Quantum bond vibrations in a C₃₀H₁₈ skeleton with seven six-membered rings

In a Su–Schrieffer–Heeger model without Coulomb terms, 30 π electrons in all, each of spin ½, move on 30 carbon atoms, bonded along 1–2–3–4–5–6–7–8–9–10–11–12–13–8, 1–26–25–24–3, 5–22–23–24, 6–30–29–28–27–7, 9–22, 10–17–16–15–14–11, 14–21–20–19–18–15. The one-electron matrix h has −t on each of the 36 bonds, and each t is the coordinate of its own untruncated oscillator, with the potential (t − 1)²/κ and the quantum ω. In units of an unstrained bond's hopping, κ = 1 and ω = 0.1. Enclose the ground energy E, counted from the free oscillators' zero-point energy.

Bounds are rounded outwards (lower ones down, upper ones up), and both terms of a bond's energy are rounded so as to lower it. The tables' gaps come from the printed numbers.

At t = 1, det(x + h) = (x − 1)(x + 1)(x²⁸ − 35x²⁶ + 541x²⁴ − 4884x²² + 28701x²⁰ − 115836x¹⁸ + 330102x¹⁶ − 672251x¹⁴ + 978567x¹² − 1007351x¹⁰ + 716705x⁸ − 338848x⁶ + 99703x⁴ − 16199x² + 1089). The occupied Hückel levels are −2.606, −2.373, −2.201, −1.952, −1.726, −1.545, −1.444, −1.350, −1.210, −1.146, −1.000, −0.900, −0.717, −0.576, −0.463, which before rounding give −42.420. A Lewis structure that doubles 1–26, 2–3, 4–5, 6–30, 7–27, 8–13, 9–10, 11–12, 14–21, 15–18, 16–17, 19–20, 22–23, 24–25, 28–29, at t = 2, gives E ≤ −15·3 = −45.

At any geometry the electrons' energy is at least −tr|X|, with X = h − μ, and tr|X| ≤ tr(A + XA⁻¹X)/2 for every matrix A > 0. That is quadratic in the t's, so H lies above a set of softened harmonic oscillators. For μ = 0 and a diagonal A, each atom adds −A/2. A bond gains −ct², with c the mean of 1/A on its two atoms, and its ground energy is −c/(1 − κc) + (ω/2)(√(1 − κc) − 1).
A = 2.6, as in McClelland's bound, gives E ≥ −30·1.3 − 36(0.625 + 0.0108) = −61.8888. Better, take A = 2.4 on the 18 atoms with two bonds and 2.8 on the twelve atoms with three bonds:
eleven bonds of type 2–2: c = 5/12, 1 − κc = 7/12, energy −0.7143 − 0.0119
14 bonds of type 2–3: c = 65/168, 1 − κc = 103/168, energy −0.6311 − 0.0109
eleven bonds of type 3–3: c = 5/14, 1 − κc = 9/14, energy −0.5556 − 0.01
So E ≥ −(18·2.4 + 12·2.8)/2 − 11·0.7262 − 14·0.642 − 11·0.5656 = −61.5978.

From above, relaxing the bonds to t = 1 + κp, with p the bond order, moves the levels to −4.03, −3.73, −3.49, −3.15, −2.78, −2.53, −2.28, −2.16, −1.90, −1.82, −1.67, −1.44, −1.22, −1.04, −0.87, at an elastic cost of 12.917. From the unrounded levels, that determinant gives E ≤ −55.263, and mixing in states with one phonon and one electron–hole pair gives E ≤ −55.402 (70 ms). The unrounded levels' HOMO–LUMO gap goes from 0.926 to 1.747. The tables give upper minus lower bound relative to the upper bound's gain over Hückel, here 12.982. The choice A = |X|, with μ at the Fermi level, makes the inequality exact at one geometry. At the relaxed one its diagonal is 2.20, 2.14, 2.48, 2.07, 2.44, 2.43, 2.44, 2.42, 2.37, 2.43, 2.43, 2.15, 2.16, 2.44, 2.47, 2.15, 2.16, 2.15, 2.21, 2.20, 2.16, 2.45, 2.06, 2.49, 2.14, 2.20, 2.16, 2.21, 2.20, 2.17. The first two rows are worked above, and each later bound is a separate certificate with a full matrix A.
A | E ≥ | gap
a number | −61.8888 | 50%
by number of bonds | −61.5978 | 48%
|X| with every t ≈ 1.59 | −56.243 | 6.5%
|X| at the relaxed geometry | −55.842 | 3.4%
optimized (20 ms) | −55.836 | 3.3%

At the relaxed geometry the comparison potential touches the true one and is convex, so for classical nuclei that geometry is the global minimum (to 10⁻⁶ in energy). The optimized A leaves frequencies of 0.56 to 0.80 times ω. Against the determinant it loses 0.573, 1.1% of that in the potential's minimum and 98.9% in zero-point energy, while the phonon admixture gains 0.139. Uncertified:
bonds | Hückel p | relaxed t | mean t in the lower bound
1–2, 25–26 | 0.73 | 1.77 | 1.76
1–26 | 0.60 | 1.54 | 1.54
2–3, 24–25 | 0.55 | 1.51 | 1.51
3–4, 23–24 | 0.58 | 1.57 | 1.56
3–24 | 0.50 | 1.53 | 1.52
4–5 | 0.66 | 1.70 | 1.68
5–6 | 0.42 | 1.37 | 1.37
5–22 | 0.51 | 1.50 | 1.50
6–7 | 0.56 | 1.60 | 1.58
6–30, 7–27 | 0.60 | 1.61 | 1.60
7–8 | 0.43 | 1.37 | 1.38
8–9 | 0.59 | 1.64 | 1.62
8–13, 11–12 | 0.57 | 1.55 | 1.55
9–10 | 0.52 | 1.53 | 1.52
9–22 | 0.44 | 1.38 | 1.39
10–11 | 0.55 | 1.60 | 1.58
10–17 | 0.52 | 1.46 | 1.47
11–14 | 0.47 | 1.43 | 1.43
12–13 | 0.72 | 1.74 | 1.73
14–15 | 0.54 | 1.58 | 1.57
14–21 | 0.59 | 1.57 | 1.57
15–16 | 0.51 | 1.46 | 1.46
15–18 | 0.57 | 1.57 | 1.56
16–17 | 0.76 | 1.82 | 1.80
18–19 | 0.71 | 1.73 | 1.72
19–20 | 0.62 | 1.59 | 1.59
20–21 | 0.70 | 1.73 | 1.72
22–23 | 0.65 | 1.69 | 1.68
27–28, 29–30 | 0.69 | 1.70 | 1.69
28–29 | 0.64 | 1.63 | 1.62

one change | range of relaxed t | E ≥, relaxed A | E ≥, optimized A | E ≤ | gap
ω = 0.03 | as above | −55.437 | −55.437 | −55.307 | 1.0%
ω = 0.3 | as above | −56.998 | −56.944 | −55.639 | 9.9%
ω = 0.5 | as above | −58.155 | −58.012 | −55.837 | 16%
ω = 1 | as above | −61.046 | −60.544 | −56.231 | 31%
κ = 0.1 | 1.04 to 1.08 | −43.775 | −43.775 | −43.719 | 4.3%
κ = 0.2 | 1.08 to 1.16 | −45.125 | −45.124 | −45.017 | 4.1%
κ = 0.3 | 1.12 to 1.23 | −46.472 | −46.470 | −46.315 | 4.0%
κ = 1.2 | 1.42 to 1.99 | −58.511 | −58.503 | −58.005 | 3.2%
κ = 1.5 | 1.51 to 2.26 | −62.515 | −62.505 | −61.916 | 3.0%